Exactly solvable pieces for the SU(4) Heisenberg model on a modulated simple cubic lattice, J = (1, 3/4, 1/2, 2/3)

SU(4) spins, each with four colours, sit on an infinite simple cubic lattice with a periodic pattern of couplings. Its 3D cell has two sites (A1, A2), and A1(1,0,0) is A1 shifted by (1,0,0) cells. Each cell's six bonds form four symmetry classes:
class 1, J₁ = 1: A1–A1(1,0,0), A2–A2(0,1,0) (making chains)
class 2, J₂ = 3/4: A1–A2(0,0,−1) (making dimers)
class 3, J₃ = 1/2: A1–A1(0,1,0), A2–A2(1,0,0) (making chains)
class 4, J₄ = 2/3: A1–A2 (making dimers)
H = Σ J Pᵢⱼ counts each bond once, and Pᵢⱼ swaps two sites' colours. Bound the ground-state energy per site, e.

Decimal bounds are rounded outwards (lower ones down, upper ones up). Gaps and percentages come from the printed numbers.

Let pₖ be the mean of ⟨P⟩ over class k. The classes have 1, 1/2, 1 and 1/2 bonds per site, so e = p₁ + (3/8)p₂ + (1/2)p₃ + (1/3)p₄. An operator inequality on a small piece, averaged over its symmetry copies, constrains p₁, p₂, p₃ and p₄ in any state. Minimizing e under such constraints gives a lower bound. A piece's sites are numbered as listed. The sum C of all swaps within a set equals Σ (column − row) over the boxes of its Young diagram, which has at most four rows, and subsets' diagrams combine by the Littlewood–Richardson rule. Diagrams are given by row lengths, in the order of the C terms.

Single bonds allow −1 ≤ p₁, p₂, p₃, p₄ ≤ 1, so e ≥ −53/24, with the optimum p = (−1, −1, −1, −1).

Stars.
(a) On the four-arm star {A1, A2, A1(1,0,0), A1(−1,0,0), A2(0,0,−1)}, P₁₂+P₁₃+P₁₄+P₁₅ = C(1…5) − C(2…5) has minimum −3, at [2,1³] [2,1,1] (C = −5, −2), and next −2, for example at [2,2,1] [2,2] (C = −2, 0). Its bonds 1–3, 1–4 (class 1), 1–5 (class 2) and 1–2 (class 4) give 2p₁ + p₂ + p₄ ≥ −3, which the last optimum's −4 violates.
(b) On the five-arm star {A1, A1(1,0,0), A1(−1,0,0), A1(0,1,0), A1(0,−1,0), A2(0,0,−1)}, P₁₂+P₁₃+P₁₄+P₁₅+P₁₆ = C(1…6) − C(2…6) has minimum −3, at [2,2,1,1] [2,2,1] (C = −5, −2) and [3,1³] [3,1,1] (C = −3, 0), and next −2, for example at [3,2,1] [3,2] (C = 0, 2). Its bonds 1–2, 1–3 (class 1), 1–6 (class 2) and 1–4, 1–5 (class 3) give 2p₁ + p₂ + 2p₃ ≥ −3, which the last optimum's −5 violates.
(c) On the six-arm star {A1, A2, A1(1,0,0), A1(−1,0,0), A1(0,1,0), A1(0,−1,0), A2(0,0,−1)}, P₁₂+P₁₃+P₁₄+P₁₅+P₁₆+P₁₇ = C(1…7) − C(2…7) has minimum −3, at [2³,1] [2³] (C = −6, −3), [3,2,1,1] [3,2,1] (C = −3, 0) and [4,1³] [4,1,1] (C = 0, 3), and next −2. Its bonds 1–3, 1–4 (class 1), 1–7 (class 2), 1–5, 1–6 (class 3) and 1–2 (class 4) give 2p₁ + p₂ + 2p₃ + p₄ ≥ −3, which the last optimum's −6 violates.
By p₁ ≥ −1, (a), (b) and (c), e = (1/4)p₁ + (1/8)(2p₁ + p₂ + p₄) + (1/24)(2p₁ + p₂ + 2p₃) + (5/24)(2p₁ + p₂ + 2p₃ + p₄) ≥ −1/4 − 3/8 − 1/8 − 5/8 = −11/8, now at p = (−1, −1, 0, 0).

Complete multipartite pieces gain nothing, as p = (−1, −1, 0, 0) still satisfies all 3 inequalities kept for these pieces, which aren't listed here.

Trial states give upper bounds.
A group of n sites, antisymmetrized in n colours, has P = −1 inside. Between groups of n and m sites with s colours in common, ⟨P⟩ = s/(nm).
Colour {A1, A1(−1,0,0)} with 1,2, {A2, A2(0,−1,0)} with 3,4, {A1(0,1,0), A1(1,1,0)} with 1,2, {A2(0,1,0), A2(0,2,0)} with 3,4, {A1(0,3,0), A1(0,4,0)} with 3,4 and {A2(0,3,0), A2(0,4,0)} with 1,2, and repeat by (2,−2,0), (1,2,0) and (0,0,1). Then p₁ = (5 × (−1) + 6 × 0 + 1/2)/12 = −3/8, p₂ = 0, p₃ = (−1 + 6 × 0 + 5 × 1/2)/12 = 1/8 and p₄ = 0, so e ≤ −5/16 = −0.3125.
Colour {A1, A1(0,−1,0), A2(0,0,−1), A2(0,−1,−1)} with 1,2,3,4, and repeat by (1,0,0), (0,2,0) and (0,0,1). Then p₁ = (−1 + 3 × 1/4)/4 = −1/16, p₂ = −1, p₃ = (−1 + 3 × 1/4)/4 = −1/16 and p₄ = 1/4, so e ≤ −37/96 < −0.3854.
Random colours have e = 53/96, and the second state gains 15/16 on that.

Each row keeps the pieces above it, except in the last column. Gaps run from the exact fractions above to the −37/96 of the second state, relative to that gain.
pieces added | inequalities kept for these pieces (the strongest for each left side) | e ≥ | gap | e ≥ from these and single bonds
single bonds | 8 | −2.2084 | 194% | −2.2084
stars | 28 | −1.3750 | 106% | −1.3750
complete multipartite pieces | 3 | −1.3750 | 106% | −2.2084
Of the inequalities kept in all rows together, 28 aren't printed above, as no bound in the table needs them.

So −1.3750 ≤ e ≤ −0.3854. The second state leaves slack 15/16 in p₁ ≥ −1, 17/8 in (a), 7/4 in (b) and 2 in (c). Multiplied by 1/4, 1/8, 1/24 and 5/24, that is 24%, 27%, 7% and 42% of the gap of 95/96. With e ≤ −37/96, the inequalities above force p₁ ≤ 0.823.

Varying J₃ alone also uses:
  2p₁ + 2p₃ + p₄ ≥ −3, from equal weights on the five-arm star {A1, A2, A1(1,0,0), A1(−1,0,0), A1(0,1,0), A1(0,−1,0)}
The bound is then a broken line:
J₃ | optimal p | e ≥
0 to 3/4 | (−1, −1, 0, 0) | −11/8
3/4 to 1 | (−1, 0, −1/2, 0) | −1 − (1/2)J₃
1 to 2 | (−1/2, 0, −1, 0) | −1/2 − J₃